Grand potential of free fermions on the dual bow-tie lattice at T = 1

The infinite dual bow-tie lattice has sites A, B and C in each cell (r₁,r₂). The bonds are A–B, A–B(1,0), A–C(0,−1), B–C, B–C(−1,0) and their translates, where a bare letter means cell 0. Spinless fermions hop with the one-particle matrix h, whose elements are −1 on every bond, at zero chemical potential. With Boltzmann's constant 1, bound W = −T ln 2 − Ω, where Ω is the grand potential per site.

Bounds are rounded outwards (lower ones down, upper ones up), and the gaps between them come from the printed numbers.

Over h's eigenvalues ε, Ω = ⟨ε⟩/2 − T⟨ln 2cosh(ε/2T)⟩. So W is the mean of g(x) = ln cosh((1/2)√x) over the spectrum of x = h². As a sum of T ln(1 + x/ν²) over Matsubara frequencies ν, g has derivatives of alternating sign. The absolute entries of h map the site weights (4, 5, 4) to (14, 16, 14), at most 7/2 times as much, so x ≤ 49/4.

Summing the squares in a row of hᵏ gives the diagonal of h²ᵏ.
At A and C, h²: 3×1² = 3; h⁴: 3² + 2² + 6×1² = 19; h⁶: 2×7² + 5² + 6×2² + 4×1² = 151; h⁸: 19² + 16² + 2×11² + 4×10² + 4×3² + 5×2² + 4×1² = 1319.
At B, h²: 4×1² = 4; h⁴: 4² + 2×2² + 4×1² = 28; h⁶: 4×7² + 6×2² + 4×1² = 224; h⁸: 28² + 2×18² + 4×10² + 2×4² + 8×3² + 4×1² = 1940.

For k = 0, 1, …, the moments mₖ = ⟨xᵏ⟩ begin 1, 10/3, 22, 526/3, 1526, 14010, 133402, 3912646/3. The means of (49/4 − x)xᵏ begin 107/12, 113/6, 565/6, 3731/6, 9367/2, 76441/2.

A Gauss, Radau or Lobatto rule replaces the spectrum by a few weighted nodes with the same moments up to order K, fixing none, one or both ends of x's range as nodes. The others are the roots of a polynomial that is orthogonal under the weight which vanishes at those ends. The rule integrates a Hermite interpolant of g, whose remainder has one sign, so rules with a node at 0 give lower bounds and the others upper bounds.
K = 1: Lobatto gives (107/147) g(0) + (40/147) g(49/4), so W ≥ 0.295.
   Gauss gives g(10/3), so W ≤ 0.370.
K = 2: Radau gives (49/99) g(0) + (50/99) g(33/5), so W ≥ 0.3359.
   Radau gives 0.8795 g(226/107) + 0.1205 g(49/4) ≈ 0.2143 + 0.1309, so W ≤ 0.3452.
K = 3: Lobatto gives (103/245) g(0) + (226/435) g(5) + (256/4263) g(49/4) ≈ 0 + 0.27350 + 0.06525, so W ≥ 0.3387.
   Gauss, from the roots of 49x² − 459x + 452, gives 0.6894 g(1.118) + 0.31063 g(8.2491) ≈ 0.0922 + 0.2479, so W ≤ 0.3401.
K = 4: Radau, from the roots of 113x² − 1383x + 3184, gives (265/796) g(0) + 0.45652 g(3.0747) + 0.21057 g(9.1643) ≈ 0 + 0.15672 + 0.18273, so W ≥ 0.33945.
   Radau, from the roots of 11639x² − 90509x + 68252, gives 0.61920 g(0.84616) + 0.34877 g(6.9302) + 0.032026 g(49/4) ≈ 0.06331 + 0.24154 + 0.03480, so W ≤ 0.33965.
K = 5: Lobatto, from the roots of 51189x² − 533699x + 978352, gives 0.2914 g(0) + 0.4318431 g(2.373468) + 0.25769853 g(8.0525803) + 0.01903913 g(49/4) ≈ 0 + 0.1171519 + 0.2016789 + 0.0206880, so W ≥ 0.339518.
   Gauss, from the roots of 159x³ − 2449x² + 9192x − 4640, gives 0.53385645 g(0.5956632) + 0.32338408 g(4.991104) + 0.14275947 g(9.815748) ≈ 0.0388008 + 0.1699796 + 0.1307706, so W ≤ 0.339551.
K = 6: Radau, from the roots of 160x³ − 2883x² + 14373x − 16464, gives 0.2385002 g(0) + 0.3951792 g(1.63047) + 0.2610064 g(6.18584) + 0.1053142 g(10.2024) ≈ 0 + 0.075599 + 0.164510 + 0.099427, so W ≥ 0.339536.
   Radau, from the roots of 2095563x³ − 28525890x² + 91977751x − 39157076, gives 0.494135 g(0.500580) + 0.3091106 g(4.178440) + 0.1856974 g(8.933498) + 0.0110572 g(49/4) ≈ 0.0302951 + 0.1393112 + 0.1579203 + 0.0120148, so W ≤ 0.339542.

Gaps are relative to the last row's midpoint, W ≈ 0.340.
K | W ≥ | W ≤ | gap/W
6 | 0.3395363 | 0.3395415 | 0.0015%
7 | 0.33953784 | 0.33953870 | 0.00025%
8 | 0.33953825 | 0.33953841 | 4.7×10⁻⁵%
These rules and 20 exact moments took 0.08 s. The high-temperature series begins 5/12 − 11/96 + 263/4320 − 1853/46080 ≈ 0.3228. At K = 8, knowing only x ≤ 49/2 gives W ≤ 0.33953852, and having no ceiling W ≤ 0.33953870, which multiply the gap by 1.7 and 2.8.

Now reverse the hopping's sign on the bond B–C and its translates.
At A and C, h²: 3×1² = 3; h⁴: 3² + 6×1² = 15; h⁶: 3×5² + 4×1² = 79.
At B, h²: 4×1² = 4; h⁴: 4² + 4×1² = 20; h⁶: 4×5² + 4×1² = 104.
The moments become 1, 10/3, 50/3, 262/3, 470, 7750/3, …, first differing at m₂. With the same K for both models, it takes K = 2 to prove that this lowers Ω, by W ≥ 0.3509 against the old bound, W ≤ 0.3452.